An acceptor in a spherical valence band under uniaxial strain

The Luttinger parameters are γ₁ = 1 and γ₂ = γ₃ = 0.1. With spin-3/2 matrices J, in effective atomic units, H = 0.625p² − 0.1(p·J)² − J_z² − 1/r. Enclose E, the lowest level with F_z = L_z + J_z = 1/2 and odd parity, in the 3D continuum.

Bounds are rounded outwards (lower ones down, upper ones up). Gaps and percentages come from the printed numbers.

The bands' inverse masses are 0.8 and 1.2. At p = 0 the states J_z = 3/2, 1/2, −1/2, −3/2 have energies −2.25, −0.25, −0.25 and −2.25, so the lowest edge is E₀ = −2.25. The kinetic energy is ½p·Gp for a 12×12 matrix G, whose symmetric choice has eigenvalues 0.6 (×4), 1.1 (×6) and 1.5 (×2). The momenta commute, so 0.2iε_abc J_c can be added to G_ab for free, which makes them 0.8 (×10) and 2 (×2).

The kinetic energy is at least 0.4p², and the sector's lowest Coulomb level has n = 2, so E ≥ −1/(2·0.8·2²) − 2.25 ≥ −2.4063. From above, the trial function r e^(−λr) with nℓ, m, spin = 2p, −1, 3/2 has ⟨H⟩ = 0.52λ² − 0.5λ − 2.25, and λ = 0.48 gives E ≤ −2.3701.

To prove E ≥ ε, show that H − ε has no negative eigenvalue. For a share t of the kinetic energy, write H − ε = [t(p² + λ²)/2 − 1/r] + W. The bracket is diagonal in the Sturmians, which are Coulomb functions with the common exponent λ and ⟨1/r⟩ = 1. Its entries are tλn − 1, with n = radial nodes + ℓ + 1, so only the first few are negative. W is a sum of squares ‖Xψ‖². Projecting each Xψ on a few Sturmians can only lower it, and leaves a finite matrix (Bazley–Fox).

Now every square is projected on n ≤ N + 1 and ℓ ≤ max ℓ + 1. The upper bound is Rayleigh–Ritz's on n ≤ N, with its own λ, and both are checked in interval arithmetic.
N | max ℓ | functions | λ | t | lower | upper | gap/binding | seconds, given λ
2 | 1 | 3 | 0.55 | 0.79 | −2.3727 | −2.3702 | 0.021 | 0.05
3 | 2 | 6 | 0.55 | 0.79 | −2.37166 | −2.37054 | 0.0092 | 0.07
4 | 3 | 13 | 0.55 | 0.79 | −2.37140 | −2.371187 | 0.0018 | 0.06
6 | 5 | 31 | 0.55 | 0.79 | −2.371293 | −2.371253 | 3.3e-4 | 0.06
8 | 6 | 53 | 0.55 | 0.798 | −2.3712750 | −2.37126810 | 5.7e-5 | 0.1
11 | 7 | 102 | 0.55 | 0.798 | −2.3712704 | −2.37126880 | 1.3e-5 | 0.1
15 | 8 | 162 | 0.55 | 0.798 | −2.37126925 | −2.371268919 | 2.7e-6 | 0.2
21 | 9 | 300 | 0.55 | 0.798 | −2.371268995 | −2.371268926 | 5.7e-7 | 0.4
The binding energy obeys 0.121268926 ≤ E₀ − E ≤ 0.121268995, and relative gaps use its lower end. The earlier lower bound falls short of the best upper one by 29% (heaviest mass).

At N = 11 and ε = −2.3712704, W = ½p·(G − 0.798)p + diag(0.0005729, 2.0005729, 2.0005729, 0.0005729).

Keeping only the lowest angular momenta, at N = 11 and the same λ, with t searched afresh:
max ℓ | its weight in ψ at N = 21 (uncertified) | lower | upper
1 | 0.9960 | −2.37187 | −2.37060
3 | 0.0039 | −2.3712740 | −2.3712651
5 | 1.3e-5 | −2.3712704 | −2.37126878

The best Ritz function's moments (uncertified), with the first trial's in brackets, are ⟨1/r⟩ ≈ 0.243 (0.240), ⟨r⟩ ≈ 5.14 (5.21), ⟨p²⟩ ≈ 0.239 (0.230), ⟨J_z⟩ ≈ 1.50 (1.50) and ⟨J_z²⟩ ≈ 2.25 (2.25).

Other levels, bounded the same way:
sector | level | lower | upper | level − E ≥ | ≤
F_z = 3/2, even | 1 | −2.76004 | −2.76001 | −0.38878 | −0.38874
F_z = 1/2, even | 1 | −2.30773 | −2.30772 | 0.06353 | 0.06355
F_z = 3/2, odd | 1 | −2.38751 | −2.38750 | −0.01625 | −0.01623

Varying the coefficient of J_z²:
coefficient of J_z² | E₀ | binding at least | at most
0 | 0 | 0.15119 | 0.15121
−0.5 | −1.125 | 0.12172 | 0.12174
−1 | −2.25 | 0.12126 | 0.12127
−2 | −4.5 | 0.12102 | 0.12104
−4 | −9 | 0.12089 | 0.12091